The best order of 7 unequal parallel dipoles in a linear harmonic trap

7 classical particles move on the x axis: 3 of kind A (moment q = 1, trap energy 1.5x²), 2 of kind B (moment q = 2, trap energy 2x²) and 2 of kind C (moment q = 3, trap energy 1.5x²). A pair at distance r adds qq′/r³. Find the order in the ground state, and enclose its energy E₀.

Bounds, including the cost of other orders, are rounded outwards (lower ones down, upper ones up), and the closest rival's energy down and its slack up. Percentages come from the printed bounds.

Clusters first. Write each trap energy as kx²/2. The k total 23, so Lagrange's identity bounds the trap energy below by Σ_pairs kk′r²/46, and each pair can be minimized alone.
pair | number | energy | best r | minimum
AA | 3 | (9/46)r² + 1/r³ | 1.503 | 0.7365
AB | 6 | (6/23)r² + 2/r³ | 1.63 | 1.1549
AC | 6 | (9/46)r² + 3/r³ | 1.872 | 1.1429
BB | 1 | (8/23)r² + 4/r³ | 1.767 | 1.8110
BC | 4 | (6/23)r² + 6/r³ | 2.03 | 1.7923
CC | 1 | (9/46)r² + 9/r³ | 2.332 | 1.7737
So E₀ ≥ 26.75. The sum of a triple's three such pair energies has the minimum (certified as below) AAA 2.917 (×1), AAB 3.962 (×6), AAC 3.760 (×6), BAB 5.280 (×3), BAC 4.995 (×12), CAC 4.733 (×3), BBC 6.792 (×2), CBC 6.438 (×2). Each pair lies in 5 triples, and dividing the total by 5 gives E₀ ≥ 33.13. The 35 clusters of 4, divided by 10, give 39.25. The 21 clusters of 5, divided by 10, give 45.12.

In a fixed order each pair energy is convex in x′ − x, so it lies above its tangent at trial positions, a constant force 3qq′/r⁴. The particles then decouple. With G the net force on one from the others, minimizing kx²/2 − Gx gives E ≥ E_trial − Σ (kx − G)²/(2k) for that whole order. Take CABAABC at −2.747, −1.669, −0.811, −0.001, 0.689, 1.529, 2.772. For each later particle, a row gives the distance, the pair energy and the force on that particle.
C₁ | 1.078, 2.39478, 6.6645 | 1.936, 0.82687, 1.2813 | 2.746, 0.14488, 0.15829 | 3.436, 0.07395, 0.06457 | 4.276, 0.07674, 0.05384 | 5.519, 0.05354, 0.0291
A₂ | 0.858, 3.16642, 11.07139 | 1.668, 0.21548, 0.38756 | 2.358, 0.07627, 0.09704 | 3.198, 0.06115, 0.05736 | 4.441, 0.03425, 0.02314
B₃ | 0.81, 3.76335, 13.93834 | 1.5, 0.59259, 1.18519 | 2.34, 0.31219, 0.40024 | 3.583, 0.13044, 0.10922
A₄ | 0.69, 3.04406, 13.23503 | 1.53, 0.55841, 1.09493 | 2.773, 0.14069, 0.15221
A₅ | 0.84, 3.37437, 12.05131 | 2.083, 0.33194, 0.47806
B₆ | 1.243, 3.12419, 7.54029
particle | G | kx | slack
C₁ | −8.2516 | −8.241 | 1.87×10⁻⁵
A₂ | −4.97199 | −5.007 | 0.000204
B₃ | −3.2803 | −3.244 | 0.000165
A₄ | 0.00202 | −0.003 | 4.20×10⁻⁶
A₅ | 2.05246 | 2.067 | 3.52×10⁻⁵
B₆ | 6.11739 | 6.116 | 2.42×10⁻⁷
C₇ | 8.33202 | 8.316 | 4.28×10⁻⁵
The rows' pair energies sum to 3.57076 + 3.55357 + 4.79857 + 3.74316 + 3.70631 + 3.12419, and the trap adds 33.72654. The minimum for CABAABC is therefore in [56.22262, 56.22310].

trial for CABAABC | lower | upper | gap/E₀
equal spacing 0.9 from −2.7, matched to the equilibrium | −125 | 62 | 333%
equilibrium rounded to 0.1 | 46.6 | 56.5 | 18%
equilibrium rounded to 0.01 | 56.2160 | 56.2236 | 0.014%
equilibrium rounded to 0.001 | 56.22262 | 56.22310 | 0.00085%
Measured from the final upper bound, the cluster bounds leave 52%, 41%, 30% and 20%.

The closest rival, CABABAC, taken at −2.751, −1.672, −0.814, 0, 0.814, 1.672, 2.751, has the unbalanced forces 0.013, −0.004, −0.037, 0, 0.037, 0.004, −0.013, so it can't go below its energy less its slack, 56.2361 − 0.0005 = 56.2356. Certifying all 108 orders (up to reflection) at their equilibria, in interval arithmetic, took 0.1 s. The table has the lowest 14 and the highest two.
rank | order | spacings | E, at least
1 | CABAABC | 1.08, 0.86, 0.81, 0.69, 0.84, 1.24 | 56.22308
2 | CABABAC | 1.08, 0.86, 0.81, 0.81, 0.86, 1.08 | 56.2360
3 | CBAAABC | 1.24, 0.84, 0.69, 0.69, 0.84, 1.24 | 56.2403
4 | CAABABC | 1.07, 0.73, 0.81, 0.81, 0.84, 1.24 | 56.2895
5 | CAAABBC | 1.07, 0.73, 0.69, 0.81, 0.98, 1.25 | 56.464
6 | CAABBAC | 1.07, 0.73, 0.82, 0.95, 0.86, 1.08 | 56.482
7 | BBAAACC | 1.07, 0.82, 0.68, 0.69, 0.93, 1.33 | 60.05
8 | BABAACC | 0.92, 0.84, 0.80, 0.69, 0.93, 1.33 | 60.10
9 | ACABABC | 1.02, 0.94, 0.81, 0.81, 0.84, 1.24 | 60.19
10 | BAABACC | 0.92, 0.71, 0.80, 0.81, 0.94, 1.33 | 60.21
11 | ACAABBC | 1.02, 0.94, 0.69, 0.80, 0.98, 1.24 | 60.31
12 | ACBAABC | 1.02, 1.09, 0.81, 0.69, 0.84, 1.24 | 60.40
13 | ACABBAC | 1.02, 0.94, 0.82, 0.95, 0.86, 1.08 | 60.40
14 | ACBABAC | 1.02, 1.09, 0.81, 0.81, 0.85, 1.07 | 60.43
107 | AAACCBB | 0.80, 0.71, 0.87, 1.11, 1.04, 1.05 | 70.86
108 | AABCCBA | 0.80, 0.83, 1.01, 1.11, 1.05, 0.93 | 71.50
The first equilibrium's energy is at most 56.22309. So 56.22308 ≤ E₀ ≤ 56.22309, and the ground state is CABAABC. Any inequivalent order costs at least 0.012 more, about 0.021% of E₀.